Ground state of 22 particles with the inverse-cube repulsion 1/r³ on a spherical cap

22 identical classical particles lie on the part z ≥ 1/2 of the sphere ρ² + z² = 1 (ρ is the distance from the z axis). Each of the 231 pairs adds v = 1/r³, with r the straight-line distance. Enclose the lowest energy E₀ over all configurations.

Bounds, including the cost of any other n, are rounded outwards (lower ones down, upper ones up). Gaps come from the printed bounds.

The tangent in r² at r = 1.25 gives v ≥ 1.28 − 0.49152r² (rounded outwards). All points lie in a ball of squared radius 0.75, so Σ_pairs r² ≤ 363, and E₀ ≥ 117. A regular 22-gon at ρ = 0.86 has the distances 0.245, 0.485, 0.715, 0.93, 1.126, 1.3, 1.447, 1.565, 1.65, 1.702, 1.72. Unrounded, they give v = 68.18, 8.788, 2.741, 1.244, 0.6998, 0.4553, 0.3301, 0.2611, 0.2225, 0.2026, 0.1965, so E₀ ≤ 1831.

The best of 600 numerical descents (point group Cs), with its particles grouped by place on the meridian, and with distances and energies from the unrounded positions:
particles | ρ | z | azimuths φ (°) | nearest r | Σv within
2 | 0.206 | 0.979 | 37 213 | 0.411 | 14.41
7 | 0.53 to 0.59 | 0.81 to 0.85 | 20 74 125 176 230 280 330 | 0.43 to 0.48 | 75.16
13 | 0.866 | 0.5 | 0 29 56 84 111 139 166 194 221 250 277 305 332 | 0.41 | 226.41
Pairs between rows add 84.33 (1 with 2), 28.43 (1 with 3), 221.98 (2 with 3). The total, verified and rounded up, gives E₀ ≤ 650.8.

Let K(x, x′) = Σ_m K_m(s, s′) cos m(φ − φ′), s being the place on the meridian. If each K_m is a positive semidefinite form in a few functions of s, then Σ_ij K, with i = j included, is a sum of squares. Subtracting it and sharing the one-body terms among the pairs gives E₀ ≥ 231 min [v − 2K(x, x′) + W(x) + W(x′)] with W = −K(x, x)/21. With functions adapted to the trial configuration above, a semidefinite program picks K at sampled positions, and the minimum is then bounded rigorously on small cells that cover all positions. Its dual, the relaxed optimum, is a pair distribution that no configuration need have. The table gives its (uncertified) particle count and mean z in zones cut midway between the rows above. Gaps are relative to 22a|v′(a)| = 944, with a = 0.412 the median nearest distance.
functions for m = 0, 1, … | relaxed optimum | lower bound | gap | seconds
4 2 2 1 | 1.31 at 0.97, 1.49 at 0.85, 19.2 at 0.5 | 320 | 35% | 4.8
4 3 2 2 2 1 1 | 1.26 at 0.97, 5.4 at 0.87, 15.34 at 0.5 | 535 | 12% | 4.6
6 5 4 3 3 2 2 2 1 1 | 1.17 at 0.99, 7.22 at 0.84, 13.61 at 0.5 | 632.5 | 1.9% | 7.6
8 7 6 5 5 4 4 3 3 3 2 2 1 1 1 | 1.91 at 0.98, 7.17 at 0.82, 12.92 at 0.5 | 648.2 | 0.28% | 12
11 9 8 8 7 7 6 6 5 5 4 4 4 3 3 2 2 1 1 1 1 | 1.88 at 0.98, 7.14 at 0.83, 12.98 at 0.5 | 649.1 | 0.18% | 20

A harmonic costs nothing on a thin ring where its own sum vanishes. On the trial's largest row, the unrounded angles give Σ_ij cos m(φ − φ′) = 0.002, 0.01, 0.0004, 0.0005, 0.01, 0.02, 0.03, 0.01, 0.002, 0.01, 0.16, 0.24, 167.73, 0.28 for m = 1 to 14. Of the best kernel's gap of 1.7 (with shares from unrounded values), 24% is the trial's Σ_ij K, led by m = 7 (7%) and m = 1 (3%). Passing from sampled positions to whole cells loses 56%, and the rest is pairs above the minimum.

The number n of particles with z > cos(13π/48) ≈ 0.659 is 9 in the trial and 9.02 in the best kernel's relaxed optimum. Once n is fixed, pairs with two, one or no particles there can have separate minima. For n = 9 a new kernel gives 36 × 2.272286 + 117 × 3.127117 + 78 × 2.58622 ≥ 649.4. One more kernel is made for n = 0 to 8 together and one for n = 10 to 22 together (68 s in all), and each n takes the best bound from any kernel, the earlier ones included:
n | E, at least
0 to 6 | 687.1
7 | 671.7
8 | 654.6
9 | 649.4
10 | 656.9
11 | 670.5
12 to 22 | 683.6
Every ground state thus has n = 9, and any other n costs at least 3.8 more. In all, 649.4 ≤ E₀ ≤ 650.8, a gap of 0.15% against the tangent's 57%.